The best order of 7 unequal screened charges in a linear harmonic trap

7 classical particles move on the x axis: 3 of kind A (charge q = 1, trap energy 0.5x²), 2 of kind B (charge q = 3, trap energy 1.5x²), 1 of kind C (charge q = 4, trap energy 2x²) and 1 of kind D (charge q = 6, trap energy 3x²). A pair at distance r adds qq′ exp(−r)/r. Find the order in the ground state, and enclose its energy E₀.

Bounds, including the cost of other orders, are rounded outwards (lower ones down, upper ones up), and the closest rival's energy down and its slack up. Percentages come from the printed bounds.

Clusters first. Write each trap energy as kx²/2. The k total 19, so Lagrange's identity bounds the trap energy below by Σ_pairs kk′r²/38, and each pair can be minimized alone.
pair | number | energy | best r | minimum
AA | 3 | (1/38)r² + exp(−r)/r | 1.983 | 0.1729
AB | 6 | (3/38)r² + 3 exp(−r)/r | 1.983 | 0.5187
AC | 3 | (2/19)r² + 4 exp(−r)/r | 1.983 | 0.6916
AD | 3 | (3/19)r² + 6 exp(−r)/r | 1.983 | 1.0374
BB | 1 | (9/38)r² + 9 exp(−r)/r | 1.983 | 1.5561
BC | 2 | (6/19)r² + 12 exp(−r)/r | 1.983 | 2.0748
BD | 2 | (9/19)r² + 18 exp(−r)/r | 1.983 | 3.1122
CD | 1 | (12/19)r² + 24 exp(−r)/r | 1.983 | 4.1496
So E₀ ≥ 24.89. The sum of a triple's three such pair energies has the minimum (certified as below) AAA 0.668 (×1), ABA 1.410 (×6), ACA 1.765 (×3), ADA 2.468 (×3), ABB 3.110 (×3), ACB 3.841 (×6), ADB 5.270 (×6), ADC 6.651 (×3), BCB 7.184 (×1), BDB 9.433 (×1), BDC 11.457 (×2). Each pair lies in 5 triples, and dividing the total by 5 gives E₀ ≥ 29.06. The 35 clusters of 4, divided by 10, give 33.27. The 21 clusters of 5, divided by 10, give 36.85.

In a fixed order each pair energy is convex in x′ − x, so it lies above its tangent at trial positions, a constant force qq′ e⁻ʳ(1 + r)/r². The particles then decouple. With G the net force on one from the others, minimizing kx²/2 − Gx gives E ≥ E_trial − Σ (kx − G)²/(2k) for that whole order. Take AABDCBA at −3.03, −2.37, −1.56, −0.37, 0.87, 1.96, 2.92. For each later particle, a row gives the distance, the pair energy and the force on that particle.
A₁ | 0.66, 0.7831, 1.97 | 1.47, 0.4692, 0.788 | 2.66, 0.1578, 0.217 | 3.9, 0.0208, 0.026 | 4.99, 0.0041, 0.005 | 5.95, 0.0004, 0.001
A₂ | 0.81, 1.6476, 3.682 | 2, 0.406, 0.609 | 3.24, 0.0484, 0.063 | 4.33, 0.0091, 0.011 | 5.29, 0.001, 0.001
B₃ | 1.19, 4.6017, 8.469 | 2.43, 0.4347, 0.614 | 3.52, 0.0757, 0.097 | 4.48, 0.0076, 0.009
D₄ | 1.24, 5.601, 10.118 | 2.33, 0.7516, 1.074 | 3.29, 0.0679, 0.089
C₅ | 1.09, 3.7015, 7.097 | 2.05, 0.2512, 0.374
B₆ | 0.96, 1.1965, 2.443
particle | G | kx | slack
A₁ | −3.007 | −3.03 | 0.000265
A₂ | −2.396 | −2.37 | 0.000338
B₃ | −4.719 | −4.68 | 0.000254
D₄ | −1.986 | −2.22 | 0.00456
C₅ | 3.35 | 3.48 | 0.00211
B₆ | 5.841 | 5.88 | 0.000254
A₇ | 2.917 | 2.92 | 4.50×10⁻⁶
The rows' pair energies sum to 1.4354 + 2.1121 + 5.1197 + 6.4205 + 3.9527 + 1.1965, and the trap adds 22.9994. The minimum for AABDCBA is therefore in [43.2285, 43.2364].

trial for AABDCBA | lower | upper | gap/E₀
equal spacing 1 from −3.2, matched to the equilibrium | 22 | 46 | 56%
equilibrium rounded to 0.1 | 42.33 | 43.34 | 2.3%
equilibrium rounded to 0.01 | 43.2285 | 43.2364 | 0.018%
equilibrium rounded to 0.001 | 43.23549 | 43.23564 | 0.00035%
Measured from the final upper bound, the cluster bounds leave 42%, 33%, 23% and 15%.

The closest rival, AACDBBA, taken at −2.99, −2.32, −1.42, −0.15, 0.99, 1.98, 2.94, has the unbalanced forces 0.029, −0.108, 0.077, −0.058, 0.082, 0.052, −0.033, so it can't go below its energy less its slack, 43.355 − 0.010 = 43.345. Certifying all 210 orders (up to reflection) at their equilibria, in interval arithmetic, took 0.8 s. The table has the lowest 14 and the highest two.
rank | order | spacings | E, at least
1 | AABDCBA | 0.66, 0.81, 1.19, 1.23, 1.09, 0.96 | 43.23562
2 | AACDBBA | 0.67, 0.91, 1.27, 1.14, 0.99, 0.96 | 43.355
3 | AABCDBA | 0.65, 0.80, 1.04, 1.23, 1.25, 0.97 | 43.363
4 | AACBDBA | 0.66, 0.90, 1.02, 1.13, 1.25, 0.97 | 43.586
5 | AABDBCA | 0.66, 0.81, 1.19, 1.13, 1.05, 1.06 | 43.597
6 | ABADCBA | 0.95, 0.73, 0.90, 1.23, 1.09, 0.96 | 43.611
7 | AABBDCA | 0.65, 0.80, 0.94, 1.13, 1.31, 1.07 | 43.684
8 | ABACDBA | 0.95, 0.72, 0.76, 1.22, 1.25, 0.97 | 43.801
9 | AADCBBA | 0.68, 1.06, 1.23, 0.99, 0.98, 0.95 | 43.886
10 | AAACDBB | 0.64, 0.55, 0.82, 1.24, 1.17, 1.06 | 43.925
11 | ABCADBA | 0.96, 1.08, 0.74, 0.86, 1.24, 0.97 | 43.946
12 | ABBDACA | 0.95, 0.99, 1.14, 0.89, 0.80, 1.06 | 43.949
13 | AABDCAB | 0.66, 0.81, 1.19, 1.23, 0.80, 0.77 | 43.966
14 | AADBCBA | 0.68, 1.06, 1.13, 0.98, 1.08, 0.96 | 43.970
209 | CBBAAAD | 1.08, 0.87, 0.60, 0.40, 0.42, 0.85 | 49.23
210 | CBAAABD | 1.06, 0.61, 0.40, 0.40, 0.60, 1.15 | 49.55
The first equilibrium's energy is at most 43.23563. So 43.23562 ≤ E₀ ≤ 43.23563, and the ground state is AABDCBA. Any inequivalent order costs at least 0.11 more, about 0.25% of E₀.